Delsarte–Yudin bounds for 120 particles on the sphere S¹⁹ with the Coulomb repulsion 1/r

N = 120 classical particles lie on the unit sphere in ℝ²⁰, and r is the chord between two. The energy E sums 1/r over all 7140 pairs, and E₀ is its minimum.

Bounds are rounded outwards (lower ones down, upper ones up). Gaps come from the printed bounds.

With t = x·y = 1 − r²/2, a pair has f(t) = 1/(2 − 2t)^(1/2). The zonal polynomials of S¹⁹ are P₁ = t, P₂ = (20t² − 1)/19, P₃ = (22t³ − 3t)/19, P₄ = (176t⁴ − 44t² + 1)/133, … By the addition theorem, each structure factor S_k = 1 + (1/60) Σ_pairs P_k(t) is a sum of squares. For h = Σ c_k P_k,
E = 7200 c₀ − 60 h(1) + Σ_pairs (f − h) + 60 Σ_(k≥1) c_k S_k,
so E₀ ≥ 7200 c₀ − 60 h(1) if h ≤ f and c₁, c₂, … ≥ 0.

Where should h touch f? The uniform moments are ⟨t^j⟩ = 0, 1/20, 0, 3/440, … If S₁ to S_m vanished, a particle's 119 partners would have Σ t^j = 120⟨t^j⟩ − 1 = −1, 5, −1, −2/11, … up to j = m. Rule m, the Gauss or Radau quadrature for these sums, puts w partners at each root t of a polynomial. As f's derivatives are nonnegative, its Hermite interpolant there is an h ≤ f. Each has c_k ≥ 0, and proves E₀ ≥ 60 Σ w f. The last column is the rule's own 1 + Σ w P_(m+1)(t), which no real configuration can make negative. All entries are calculated from the unrounded t and w.
m | polynomial | t (w) | f(t) | lower bound | S_(m+1)
1 | 119t + 1 | −0.008 (119) | 0.7042 | 5027.6 | −5.3
2 | (t + 1)(59t − 2) | −1 (4.87), 0.034 (114.13) | 0.5000, 0.7194 | 5072.4 | −4.5
3 | 99t² + 19t − 4 | −0.319 (36.11), 0.127 (82.89) | 0.6158, 0.7567 | 5097.46 | 0.76
At m = 4 the rule needs w = −1.2 at t = −1. Rule 3 has S₅ = 1.4, S₆ = 1.1, S₇ = 0.88, S₈ = 0.99, S₉ = 1.0, and nothing negative up to k = 16, so by duality those degrees add nothing.

For an explicit h of degree 3, round the nodes to −0.3, −0.3, 0.1, 0.1 (doubled where h is tangent). Calculated unrounded and shown to 6 decimals, f's divided differences are
order 0: 0.620174, 0.620174, 0.745356, 0.745356
order 1: 0.238528, 0.312956, 0.414087
order 2: 0.186069, 0.252827
order 3: 0.166896
h = 0.620174 + 0.238528(t + 0.3) + 0.186069(t + 0.3)² + 0.166896(t + 0.3)²(t − 0.1)
= 0.706976 + 0.355176t + 0.269517t² + 0.166896t³
= 0.720452 + 0.377935 P₁ + 0.256041 P₂ + 0.144138 P₃.
Here f − h = (t + 0.3)²(t − 0.1)² f⁽⁴⁾(ξ)/24 ≥ 0, h(1) = 1.498566 and E₀ ≥ 5097.3.

The best of 84 numerical descents has, numerically, 120 inequivalent sites, with t from −0.529 to 0.277. Its verified energy gives 5097.46 ≤ E₀ ≤ 5098.64. Random positions average 5154.99, so the correlation energy (the amount that the upper bound saves) is 56.35. Relative to the correlation energy, the gap is 126% at degree 1, 47% at 2 and 2.1% at 3.

Of the remaining gap of 1.18, Σ (f − h) supplies 89.1% (all shares are uncertified, and from unrounded values). Here the trial's pairs are assigned to the relaxed optimum's nearest shell in t:
r | partners, relaxed | partners, trial | share of gap
1.322 | 82.9 | 84.72 | 58.7%
1.624 | 36.1 | 34.28 | 30.4%
The S_k supply 10.9%. Forbidding P_k at degree 3 adds the last column to the relative gap. A 0 means zero within the solvers' tolerance.
k | c_k | relaxed S_k | trial S_k | share of gap | loss
1 | 0.379 | 0 | 4.8×10⁻⁹ | under 0.1% | 1500%
2 | 0.260 | 0 | 0.00028 | 0.4% | 124%
3 | 0.148 | 0 | 0.014 | 10.5% | 44%

No slack term can exceed the gap, so a ground state has every r ≥ 0.38 (by interval bounds on the last f − h; the trial's least is 1.202) and S₁ ≤ 1.18/(60c₁) ≤ 0.052, or |Σx| ≤ 2.5.